Bounds on the magnetization of the t–J model on the dimerized chain at n = 3/4

Spin-½ electrons move on an infinite one-dimensional lattice with sites A and B in each cell, and the operators c are projected so that no site is doubly occupied. Each cell's bonds, with the far end's cell offset in brackets, are of two types:
  α (strong): A–B, with t = 1, J = 1
  β (weak): B–A(1), with t = 0.8, J = 0.64
Each site has two bonds.

  H = Σ_bonds [−t T_ij + J(S_i·S_j − (1/4) n_i n_j)],

with T_ij = Σ_σ (c†_iσ c_jσ + h.c.), n_i = n_i↑ + n_i↓ and S_i the spin at i. There are n = 3/4 electrons per site, or 3/2 per cell. Let m be twice the total Sᶻ per site, and e(m) the lowest energy per site at that m. How large can m be in a ground state, with and without a field term −b m?

Bounds are rounded outwards (lower ones down, upper ones up), the lines' intercepts down and trial values Φ up. Percentages come from the printed numbers, and the percentage of saturation is rounded up.

Lower bounds come from Anderson's argument. In a symmetry-averaged state equivalent terms have equal means, so one cell of H − μ Σ n_i − 2bSᶻ has the same mean as any cluster operator h with the same total coefficient for each type of term. That mean is at least the lowest level of h over all particle numbers. All sites are equivalent. The coefficients are optimized on the sites A0 B0 A1 B1 A2, and then on A0 B0 A1 B1 A2 B2 A3 B3 A4, in 5 s a point. Sites are named by position, so B1 is site B of cell 1. Upper bounds are from matrix-product states of bond dimension up to 56. The gap between the two is given relative to the energy 0.5960 that the lowest trial state gains over uncorrelated sites, filled at random. These have energy −0.1153.

At m = 1/12, with sites numbered from 1 as listed, the coefficients on five sites, at μ = 0.23 and b = 0.15, round to
  h = −0.41 T_12 − 0.59 T_34 − 0.54 T_23 − 0.26 T_45 + 0.38 S_1·S_2 + 0.62 S_3·S_4 + 0.52 S_2·S_3 + 0.12 S_4·S_5 − 0.11 n_1 n_2 − 0.14 n_3 n_4 − 0.16 n_2 n_3 − 0.01 n_1 − 0.08 n_2 − 0.08 n_3 − 0.17 n_4 − 0.12 n_5 − 0.06 Sᶻ_1 − 0.14 Sᶻ_2 − 0.22 Sᶻ_3 − 0.11 Sᶻ_4 − 0.07 Sᶻ_5.
With 0, 1, 2, … electrons the lowest levels are about 0.00, −1.05, −1.60, −1.852, −1.854, −1.73. The proved minimum gives e ≥ [−1.8540 + 0.23 × 1.5 + 0.15 × 1/6]/2 = −0.7420. A separate certificate, not shown, has less rounded coefficients, and its own minimum over all particle numbers gives −0.7412.

At m = 7/12, the coefficients on five sites, at μ = 0.51 and b = 0.63, round to
  h = −0.39 T_12 − 0.61 T_34 − 0.52 T_23 − 0.28 T_45 + 0.33 S_1·S_2 + 0.67 S_3·S_4 + 0.53 S_2·S_3 + 0.11 S_4·S_5 − 0.11 n_1 n_2 − 0.14 n_3 n_4 − 0.1 n_2 n_3 − 0.06 n_4 n_5 − 0.06 n_1 − 0.25 n_2 − 0.35 n_3 − 0.29 n_4 − 0.07 n_5 − 0.28 Sᶻ_1 − 0.66 Sᶻ_2 − 0.88 Sᶻ_3 − 0.6 Sᶻ_4 − 0.1 Sᶻ_5.
The levels are about 0.00, −1.53, −2.31, −2.566, −2.564, −2.48. The proved minimum gives e ≥ [−2.5665 + 0.51 × 1.5 + 0.63 × 7/6]/2 ≥ −0.5333. A separate certificate with less rounded coefficients gives −0.5320.

The table's other lower bounds, including all those on 9 sites, come from separate certificates that are not shown. Unless stated otherwise, what follows uses the better lower bound in each row. Full polarization is m = 3/4. Each certificate holds at every m, as a line of slope b below e(m).
m | lower bound, 5 sites | lower bound, 9 sites | upper bound | gap | the better bound's line
0 | −0.7468 | −0.7228 | −0.7113 | 1.9% | −0.7228
1/12 | −0.7412 | −0.7185 | −0.7067 | 2.0% | −0.7278 + 0.111m
1/4 | −0.7011 | −0.6831 | −0.6754 | 1.3% | −0.7659 + 0.331m
5/12 | −0.6307 | −0.6102 | −0.6007 | 1.6% | −0.8211 + 0.506m
1/2 | −0.5834 | −0.5664 | −0.5574 | 1.5% | −0.8389 + 0.545m
7/12 | −0.5320 | −0.5189 | −0.5100 | 1.5% | −0.8777 + 0.615m
3/4 | −0.4250 | −0.4126 | −0.4057 | 1.2% | –
At full polarization any large enough b will do, so no line is listed.

Without a field, no line may lie above a trial energy at the ground state's m. Here the state with m = 0 reaches −0.7113, so m ≤ (−0.7113 + 0.7278)/0.111 ≤ 0.15. That is 20% of saturation at most. By convexity and spin reversal e(0) is the minimum, so full polarization costs at least −0.4126 + 0.7113 = 0.2987 and at most −0.4057 + 0.7228 = 0.3171 per site. To beat the state with m = 7/12, saturation needs b ≥ (−0.4126 + 0.5100)/(1/6) ≥ 0.584.

In a field, m minimizes e − bm. A line a + sm and a trial value Φ of e − bm then require a + (s − b)m ≤ Φ.
  At b = 0.1 the state with m = 1/12 reaches −0.7150, so m ≤ (−0.7150 + 0.7659)/(0.331 − 0.1) ≤ 0.23.
  At b = 0.2 the state with m = 1/4 reaches −0.7254, so m ≥ (−0.7254 + 0.7228)/(0 − 0.2) ≥ 0.01 and m ≤ (−0.7254 + 0.7659)/(0.331 − 0.2) ≤ 0.31.
  At b = 0.4 the state with m = 1/4 reaches −0.7754, so m ≥ (−0.7754 + 0.7278)/(0.111 − 0.4) ≥ 0.16 and m ≤ (−0.7754 + 0.8211)/(0.506 − 0.4) ≤ 0.44.
  At b = 0.5 the state with m = 5/12 reaches −0.8090, so m ≥ (−0.8090 + 0.7659)/(0.331 − 0.5) ≥ 0.25 and m ≤ (−0.8090 + 0.8777)/(0.615 − 0.5) ≤ 0.60.

Convexity also brackets the field that holds a given m between chords (lower limits under 0.01 are left out):
  m = 1/12: b ≤ (−0.6754 + 0.7185)/(1/6) ≤ 0.26
  m = 1/4: b ≥ (−0.6831 + 0.7067)/(1/6) ≥ 0.14 and b ≤ (−0.6007 + 0.6831)/(1/6) ≤ 0.50
  m = 5/12: b ≥ (−0.6102 + 0.6754)/(1/6) ≥ 0.39 and b ≤ (−0.5100 + 0.6102)/(1/6) ≤ 0.61
  m = 1/2: b ≥ (−0.5664 + 0.6754)/0.25 ≥ 0.43 and b ≤ (−0.4057 + 0.5664)/0.25 ≤ 0.65
  m = 7/12: b ≥ (−0.5189 + 0.6007)/(1/6) ≥ 0.49 and b ≤ (−0.4057 + 0.5189)/(1/6) ≤ 0.68